Hydrogen in a hard sphere with a field gradient and a transverse electric field

In atomic units and without spin, H = ½p² − 1/r + 0.1(2z² − x² − y²) + 0.4x in the continuum ball r < 3, with ψ = 0 at its wall. Enclose E, the lowest level with even parity in y and even parity in z. Levels are counted within that sector.

Bounds are rounded outwards (lower ones and floors down, upper ones up). Gaps come from the printed numbers.

Split off U = 0.1(2z² − x² − y²) + 0.4x, which is at least −0.9 − 1.2 = −2.1 in the ball. The rest separates, and local energies bound its first levels:
level | orbital (m) | at least | with U = −2.1
1 | 1s | −0.424 | −2.524
2 | 2p (1) | 0.481 | −1.619
3 | 2s | 1.111 | −0.989
4 | 3d (0) | 1.292 | −0.808
5 | 3d (2) | 1.292 | −0.808
6 | 4f (1) | 2.203 | 0.103
7 | 4f (3) | 2.203 | 0.103
8 | 3p (1) | 2.516 | 0.416
9 | 5g (0) | 3.237 | 1.137

Try f = (3 − r)Y(0, 0), where Y(ℓ, m) are normalized spherical harmonics with Condon–Shortley signs, taken real and going as cos mφ.
  (2z² − x² − y²)Y(0, 0) = r²[(2√5/5)Y(2, 0)], and ⟨r²⟩ = 18/7.
  xY(0, 0) = r[−(√3/3)Y(1, 1)], and ⟨r⟩ = 3/2.
With ⟨½p²⟩ = 5/9 and ⟨1/r⟩ = 5/6, E ≤ 5/9 − 5/6 ≤ −0.277, and the variance is 0.5075. Temple's bound E ≥ ⟨H⟩ − variance/(ρ − ⟨H⟩) needs a floor ρ under level 2 but above ⟨H⟩, and −1.619 is too low.

To raise it, replace U by sU − 2.1(1 − s), so that every level rises with s. A floor ρ for one level then stays valid at larger s. There, each negative root of (H − ρ)v = μ(H − ρ)²v in a basis gives a floor ρ + 1/μ for one of the levels below (Lehmann). With 308 polynomials, and each s chosen beforehand from their Ritz values:
s | floor used | new floors, from level 1 | seconds, given the matrices
0.3 | 1.137 for level 9 | −1.906, −1.045, −0.380, −0.249, −0.099, 0.644, 0.769, 1.014 | 0.03
0.4 | 1.014 for level 8 | −1.705, −0.862, −0.182, −0.064, 0.137, 0.823, 0.984 | 0.03
0.45 | 0.984 for level 7 | −1.606, −0.772, −0.084, 0.029, 0.254, 0.913 | 0.03
0.7 | 0.913 for level 6 | −1.123, −0.334, 0.391, 0.501, 0.831 | 0.03
0.85 | 0.831 for level 5 | −0.845, −0.077, 0.659, 0.797 | 0.03
0.9 | 0.797 for level 4 | −0.754, 0.008, 0.746 | 0.03
1 | 0.746 for level 3 | −0.577, 0.178 | 0.03
With ρ = 0.178 as the floor for level 2, the single function f gives about −0.2778 − 0.5075/0.4558, so E ≥ −1.4. Three orthogonal functions, each normalized, do better:
function | row of H | row of H² | coefficient
(3 − r)Y(0, 0) | −0.278, 0.441, −0.370 | 0.5847, 0.6623, −0.1049 | 5
(3 − r)(r − 3/2)Y(0, 0) | 0.441, 1.167, −0.245 | 0.6623, 3.3987, −0.6717 | −1
r(3 − r)Y(1, 1) | −0.370, −0.245, 0.433 | −0.1049, −0.6717, 1.0292 | 1
That mixture has ⟨H⟩ ≈ −12.97/27 ≈ −0.480, ⟨H²⟩ ≈ 12.7168/27 ≈ 0.4710 and variance 0.241, so −0.85 ≤ E ≤ −0.48.

Lehmann's lower bound is Temple's for the best mixture. Here it and Ritz's upper bound use polynomials in r, x, y and z that vanish at the wall, and Δ ≈ 0.754 is the distance to level 2.
degree | functions | Lehmann from 0.178 | Ritz | gap/Δ | seconds, given the matrices
1 | 1 | −1.4 | −0.2 | 1.6 | 0.003
2 | 3 | −0.85 | −0.49 | 0.48 | 0.004
3 | 7 | −0.618 | −0.561 | 0.076 | 0.004
4 | 13 | −0.5791 | −0.5740 | 0.0068 | 0.004
5 | 22 | −0.57690 | −0.57595 | 0.0013 | 0.004
7 | 50 | −0.576284 | −0.576260 | 3.2e-5 | 0.006
9 | 95 | −0.57626446 | −0.57626385 | 8.1e-7 | 0.01
The first floor, −1.619, is below E itself.

The best function has ⟨2z² − x² − y²⟩ ≈ −0.831 (f has 0) and ⟨x⟩ ≈ −0.669 (f has 0), and its largest weights are 0.8268 on Y(0, 0), 0.1439 on Y(1, 1), 0.0197 on Y(2, 0), 0.0066 on Y(2, 2) and 0.0026 on Y(3, 1) (uncertified).

Scaling the applied fields:
factor | steps in s | level 2's floor before | after | lower | upper
0.1 | 1 | 0.271 | 0.466 | −0.42517 | −0.42516
0.3 | 1 | −0.149 | 0.425 | −0.43522 | −0.43521
0.7 | 4 | −0.989 | 0.296 | −0.49215 | −0.49214
1 | 7 | −1.619 | 0.178 | −0.57627 | −0.57626
1.3 | 8 | −2.249 | 0.057 | −0.70456 | −0.70455